Bounds along a uniform stretch of He₂H₂⁴⁺ (line)

Two electrons move in the continuum around fixed nuclei: He(1), He(2), H(1) and H(2) lie on a line in that order, with spacing R. In atomic units Ĥ = h₁ + h₂ + 1/r₁₂ + 9.6666…/R, with h = −∇²/2 − 2/r_He(1) − 2/r_He(2) − 1/r_H(1) − 1/r_H(2), and the last term of Ĥ is the Coulomb energy among the centres. A third electron is also added, with its own h and repulsions. The point group is C∞v, of whose rotations about the z axis only multiples of 45° are used to sort the states. Enclose the lowest singlet, triplet, doublet and quartet at R = 0.8, 1.5 and 2.5, and the two-electron levels between those sizes.

Bounds are rounded outwards (lower ones down, upper ones up), with a²L rounded down and the tangents' coefficients up. Gaps come from the printed numbers.

Certified lower bounds on the lowest few levels of h are:

R | 1σ | 2σ | 3σ | 1π
0.8 | −6.364 | −4.368 | −3.077 | −2.970
1.5 | −4.457 | −3.600 | −2.709 | −2.262
2.5 | −3.426 | −3.118 | −2.073 | −1.738

The electrons' repulsion is positive, so filling those levels gives a lower bound, called bare. Bazley's bound restores part of the repulsion, by the Cauchy–Schwarz inequality 1/r₁₂ ≥ (Q r₁₂ Q)⁻¹ on a set Q of orbital pairs. Correlated Gaussians give the upper bound. If that lies below Bazley's bound ρ on the next level of the same symmetry (or a later one, if several are treated together), their residual, weighted by the inverse kinetic energy, gives a third lower bound (Temple and Lehmann). The lowest singlet has no node and so is totally symmetric, while for other spins the lower bounds are taken over every symmetry and Gaussians are tried in the likeliest. The leading configurations' weights are uncertified. These first tables omit the Coulomb energy among the centres, and give in brackets the gap to the upper bound as a share of the trial function's mean electron repulsion W.

R | lowest singlet found | W | bare | Bazley | ρ | best enclosure
0.8 | ¹Σ⁺ (1σ)² 97% | 1.248 | −12.728 | −11.442 (5.7%) | −9.643 | [−11.3707195, −11.3706716] (0.0038%)
1.5 | ¹Σ⁺ (1σ)² 92% | 0.851 | −8.914 | −7.981 (5.2%) | −7.095 | [−7.9367887, −7.9367087] (0.0094%)
2.5 | ¹Σ⁺ 1σ 2σ 54%, (1σ)² 37% | 0.450 | −6.852 | −6.193 (4.0%) | −5.739 | [−6.1750762, −6.1750219] (0.012%)

R | lowest triplet found | W | bare | Bazley | ρ | best enclosure
0.8 | ³Σ⁺ 1σ 2σ 98% | 0.750 | −10.732 | −9.960 (1.8%) | −8.763 | [−9.946742, −9.946602] (0.019%)
1.5 | ³Σ⁺ 1σ 2σ 98% | 0.584 | −8.057 | −7.461 (1.9%) | −6.697 | [−7.4501393, −7.4500468] (0.016%)
2.5 | ³Σ⁺ 1σ 2σ over 99% | 0.400 | −6.544 | −6.143 (2.9%) | −5.139 | [−6.1315273, −6.1315146] (0.0032%)

R | lowest doublet found | W | bare | Bazley | ρ | best enclosure
0.8 | ²Σ⁺ | 2.750 | −17.096 | −14.168 (3.8%) | −13.13 | [−14.0849, −14.0630] (0.80%)
1.5 | ²Σ⁺ | 2.072 | −12.514 | −10.224 (3.9%) | −9.767 | [−10.1923, −10.1430] (2.4%)
2.5 | ²Σ⁺ | 1.707 | −9.970 | −8.163 (6.1%) | −7.873 | [−8.0853, −8.0589] (1.5%)

R | lowest quartet found | W | bare | Bazley | ρ | best enclosure
0.8 | ⁴Σ⁺ | 1.918 | −13.809 | −11.806 (1.5%) | −11.185 | [−11.806, −11.7768] (1.5%)
1.5 | ⁴Σ⁺ | 1.378 | −10.766 | −9.322 (1.4%) | −8.591 | [−9.31173, −9.30240] (0.68%)
2.5 | ⁴Σ⁺ | 0.944 | −8.617 | −7.623 (2.0%) | −7.27 | [−7.61304, −7.60380] (0.98%)

R | triplet − singlet with Bazley's bounds | with the best
0.8 | [1.4106716, 1.495398] | [1.4239296, 1.4241175]
1.5 | [0.4757087, 0.5309532] | [0.4865694, 0.4867419]
2.5 | [0.0320219, 0.0614854] | [0.0434946, 0.0435616]

Scaling lengths by R turns R²Ĥ into a kinetic energy plus R times a fixed potential, so for the total energy R²E is concave. At each size a, adding the centres' unrounded energy gives totals L ≤ E ≤ U. Chords of a²L bound R²E from below, and the trial function, of kinetic energy T, gives the tangent a²T + a(U − T)R from above. U is raised by 0.0001, which covers the rounding of T for R ≥ a/2.

a | singlet [L, U] | T | a²L | tangent | halfway to the next size
0.8 | [0.7126, 0.7128] | 4.9645 | 0.4560 | 3.1773 − 3.4013R | E(1.15) ∈ [−1.10, −0.55]
1.5 | [−1.4924, −1.4921] | 3.4935 | −3.3579 | 7.8604 − 7.4784R | E(2) ∈ [−2.23, −1.77]
2.5 | [−2.3085, −2.3082] | 3.7610 | −14.4282 | 23.5063 − 15.1730R | —

a | triplet [L, U] | T | a²L | tangent | halfway to the next size
0.8 | [2.1365, 2.1369] | 5.3353 | 1.3673 | 3.4146 − 2.5587R | E(1.15) ∈ [−0.34, 0.36]
1.5 | [−1.0057, −1.0055] | 4.3016 | −2.2629 | 9.6786 − 7.9606R | E(2) ∈ [−2.06, −1.56]
2.5 | [−2.2649, −2.2647] | 4.0434 | −14.1557 | 25.2713 − 15.7702R | —